Sturmian bounds for He₆H₁₃²⁴⁺ as a centred octahedron with a larger concentric cuboctahedron

Nucleus 1 (charge 1) is at the origin; nuclei 2–7 (charge 2) are 0.8 from the origin along ±x, ±y and ±z; nuclei 8–19 (charge 1) are 1.2 from the origin along the permutations of (±1,±1,0). They are held fixed. An electron in ℝ³, at distances r₁, …, r₁₉ from them, has H = −½Δ − 1/r₁ − 2/r₂ − … − 2/r₇ − 1/r₈ − … − 1/r₁₉ in atomic units. We enclose its ground energy E.

Bounds are rounded outwards (lower ones down, upper ones up), and the ratios Mv/v up for E's lower bound and down for its upper one. Gaps and percentages of −E come from the printed bounds.

The point group Oh makes the sites within {2–7} and {8–19} equivalent. The table gives the distances Rᵢⱼ, the potential of the other charges Zⱼ, and ⟨H⟩ (rounded up) in each nucleus's own 1s orbital. Distances, overlaps and matrices are shown rounded, but used unrounded.
site | to 1 | to 2–7 | to 8–19 | Σ Zⱼ/Rᵢⱼ | 1s energy
1 | – | 0.8 (×6) | 1.2 (×12) | 25.0 | −18.0
2 | 0.8 | 1.13 (×4), 1.6 | 0.850 (×4), 1.44 (×4), 1.85 (×4) | 19.2 | −20.3
8 | 1.2 | 0.850 (×2), 1.44 (×2), 1.85 (×2) | 1.2 (×4), 1.70 (×2), 2.08 (×4), 2.4 | 17.3 | −14.6
Site 2 gives E ≤ −20.3, and merging all 25 units of charge gives E ≥ −312.5.

In the inner product of −½Δ + k²/2, k/rᵢ = Σₙ Pᵢₙ/n, where Pᵢₙ projects on the n² Sturmians of shell n about site i (hydrogen orbitals, all with exponent k). So H ≥ −k²/2 exactly when K = Σ ZᵢPᵢₙ/n is at most k (Birman–Schwinger). Past shell N, replacing 1/n by 1/(N+1) raises K and gives a lower bound on E, while replacing it by 0 gives an upper bound. As Σₙ Pᵢₙ = 1, either leaves a finite matrix.

For N = 1, K ≤ 12.5 + ½Σ ZᵢPᵢ₁, and that sum's nonzero eigenvalues are those of Mᵢⱼ = S(Rᵢⱼ)Zⱼ, with the overlap S(R) = (1+kR)e^(−kR). For a positive v, the top one lies between the least and greatest (Mv)ᵢ/vᵢ (Collatz–Wielandt). At k = 13.7, S(0.8) = 0.00021 and the rest are under 0.0005. With v = 1 the greatest ratio is 2.001. So K ≤ 12.5 + 2.001/2 ≤ 13.7, and E ≥ −93.845.
For the upper bound, K ≥ Σ ZᵢPᵢ₁. At k = 3.5, S(0.8) = 0.231, S(0.850) = 0.203, S(1.13) = 0.095, S(1.2) = 0.078, S(1.44) = 0.039, S(1.6) = 0.024, S(1.70) = 0.018, S(1.85) = 0.011, S(2.08) = 0.0057 and S(2.4) = 0.0021. Here are M, with its columns summed over equivalent sites, and a v:
M | 1 | 2–7 | 8–19 | v | Mv/v
1 | 1 | 2.773 | 0.936 | 2 | 4.240
2 | 0.231 | 2.805 | 1.013 | 2 | 3.542
8 | 0.078 | 1.013 | 1.373 | 1 | 3.554
So K reaches 3.542 ≥ 3.5, and E ≤ −6.125.

More shells, with k tuned, give these bounds in interval arithmetic. Only functions invariant under Oh are needed, as the ground state is positive.
N | functions | tail 25/(N+1) | lower | upper | gap/(−E) | time
1 | 3 | 25/2 | −91.2 | −6.2 | 352% | 30 ms
2 | 8 | 25/3 | −46.8 | −10.6 | 150% | 40 ms
3 | 16 | 25/4 | −30.6 | −15.0 | 65% | 40 ms
4 | 27 | 5 | −25.6 | −18.8 | 28% | 30 ms
6 | 66 | 25/7 | −24.25 | −23.28 | 4.0% | 40 ms
8 | 130 | 25/9 | −24.157 | −24.063 | 0.39% | 60 ms
12 | 359 | 25/13 | −24.133 | −24.110 | 0.095% | 0.2 s
16 | 766 | 25/17 | −24.1284 | −24.1195 | 0.037% | 1.0 s
20 | 1401 | 25/21 | −24.1269 | −24.1223 | 0.019% | 3.8 s
From N = 12 to 20 the gap falls like N^−3.2. The upper bound passes site 2's −20.3 by N = 6. An uncertified Ritz calculation in 624 Gaussians gives −24.1242.

A cut only misprices the weight beyond it. Here, uncertified, are the N = 20 trial state's weights ⟨Pᵢₙ⟩ in percent, the Gaussians' ⟨1/rᵢ⟩ = −∂E/∂Zᵢ, and the same derivative of the N = 2 lower bound.
site | n=1 | 2 | 3 | 4 | 5 | 6 | 7 | n>7 | ⟨1/rᵢ⟩ | at N=2
1 | 23.2 | 39.6 | 27.2 | 8.1 | 1.4 | 0.1 | 0.1 | 0.3 | 2.10 | 3.22
2 | 4.5 | 12.6 | 24.5 | 30.5 | 20.2 | 5.8 | 0.8 | 1.1 | 1.23 | 4.29
8 | 0.3 | 2.3 | 9.4 | 21.6 | 28.7 | 22.7 | 11.0 | 4.0 | 0.830 | 3.22
So ⟨−½Δ⟩ ≈ −24.12 + 2.10 + 12×1.23 + 12×0.830 ≈ 2.7. Cutting only some sites from 16 shells to 2 drops the lower bound from −24.13 to −31.93 for {8–19} (32% of −E), −28.36 for {2–7} (18%) and −24.17 for {1} (0.17%).

Multiplying every length by t, at N = 16, with the nuclear repulsion U ≥ 231.6/t:
t | E | gap/(−E) | E + U at least
0.25 | [−76.3577, −76.3516] | 0.0080% | 850
0.5 | [−43.9124, −43.9058] | 0.015% | 419
0.75 | [−31.0678, −31.0603] | 0.024% | 277
1 | [−24.1284, −24.1195] | 0.037% | 207
1.25 | [−19.769, −19.757] | 0.061% | 165
1.5 | [−16.770, −16.756] | 0.084% | 137
2 | [−12.910, −12.889] | 0.16% | 102
E rises with t (Lieb–Simon), so each row's lower bound holds out to the next, starting from −312.5 at t = 0. That keeps E + U above He⁺'s −2 for all t ≤ 2.